Temple and Schur bounds for Fe₃ as a sulfide-bridged linear trimer

Sites 1, 3 are Fe²⁺ (s = 2); site 2 is Fe³⁺ (s = 5/2). H = Σ J Sᵢ·Sⱼ over 3 bonds (model values, cm⁻¹):
J = 170 on 2–3
J = 130 on 1–2
J = 50 on 1–3
Bound E(S), the lowest energy of total spin S, and find the ground state's spin.

Bounds are rounded outwards (lower ones down, upper ones up), and the squared elements w and the terms of Schur's sum are rounded up. Errors and differences come from the printed numbers.

With S(…) summing spins, H is H₀ = 50 S₁·S₃ + 130 S(1,3)·S₂ plus V = 40 S₂·S₃. If S(1,3) has spin a, H₀ has Kambe's levels ε = −40 a(a+1) + 65 S(S+1) − 868.75. Also 40 S₂·S₃ ≥ −40×2×(5/2 + 1) = −280.

By Weyl, a sector's nth level is at least its nth ε − 280; ρ is this bound for n = 2. Its first Kambe state has ⟨H⟩ = η ≥ E, where each bond of V adds J × projection factors × the dot product of the groups it joins. V's squared elements w to other states follow from 6j symbols, and only nonzero ones are listed. Temple gives E ≥ η − Σw/(ρ − η) if η < ρ. The Schur complement gives E ≥ L if L < ρ and Σ w/(ε − 280 − L) ≤ η − L.

S = 3/2, 4 multiplets: a = 4 at ε = −1425, 3 at −1105, 2 at −865, 1 at −705.
  η = −1425 + 40×(1/2)×(−25/2) = −1675, and ρ = −1385.
  To a = 3 at −1105: w = 40²×135/112 < 1929
  Temple: E ≥ −1675 − 1929/290 ≥ −1681.66.
  Schur: L = −1681.51 works, as 1929/296.51 ≤ 6.506 ≤ 6.51.

S = 1/2, 2 multiplets: a = 3 at ε = −1300, 2 at −1060.
  η = −1300 + 40×(1/2)×(−10) = −1500, and ρ = −1340.
  To a = 2 at −1060: w = 40²×1 = 1600
  Temple: E ≥ −1500 − 1600/160 ≥ −1510.00.
  Schur: L = −1509.45 works, as 1600/169.45 ≤ 9.443 ≤ 9.45.

Diagonalization certifies −1679.8647 ≤ E(3/2) ≤ −1679.8646. Errors from that upper end, relative to η − E ≈ −1675 + 1679.8646 = 4.8646, with Schur and Ritz keeping the lowest Kambe states exactly:
  Weyl: ≥ −1705 (517%)
  Temple: ≥ −1681.66 (37%)
  1 state: ≥ −1681.51 (34%), ≤ −1675 (100%)
  2 states: ≥ −1679.896 (0.65%), ≤ −1679.764 (2.1%)
  3 states: ≥ −1679.8651 (0.010%), ≤ −1679.8632 (0.029%)
Second-order perturbation theory, −1675 − 1929/320 ≈ −1681.03, is too low by 24% of η − E.

For other spins Weyl gives E(5/2) ≥ −1380 from a = 4, E(7/2) ≥ −925 from a = 4, E(9/2) ≥ −340 from a = 4, and no less for the rest. So S = 3/2 is lowest, by between −1509.45 + 1679.8646 = 170.4146 and −1500 + 1679.8647 = 179.8647 cm⁻¹.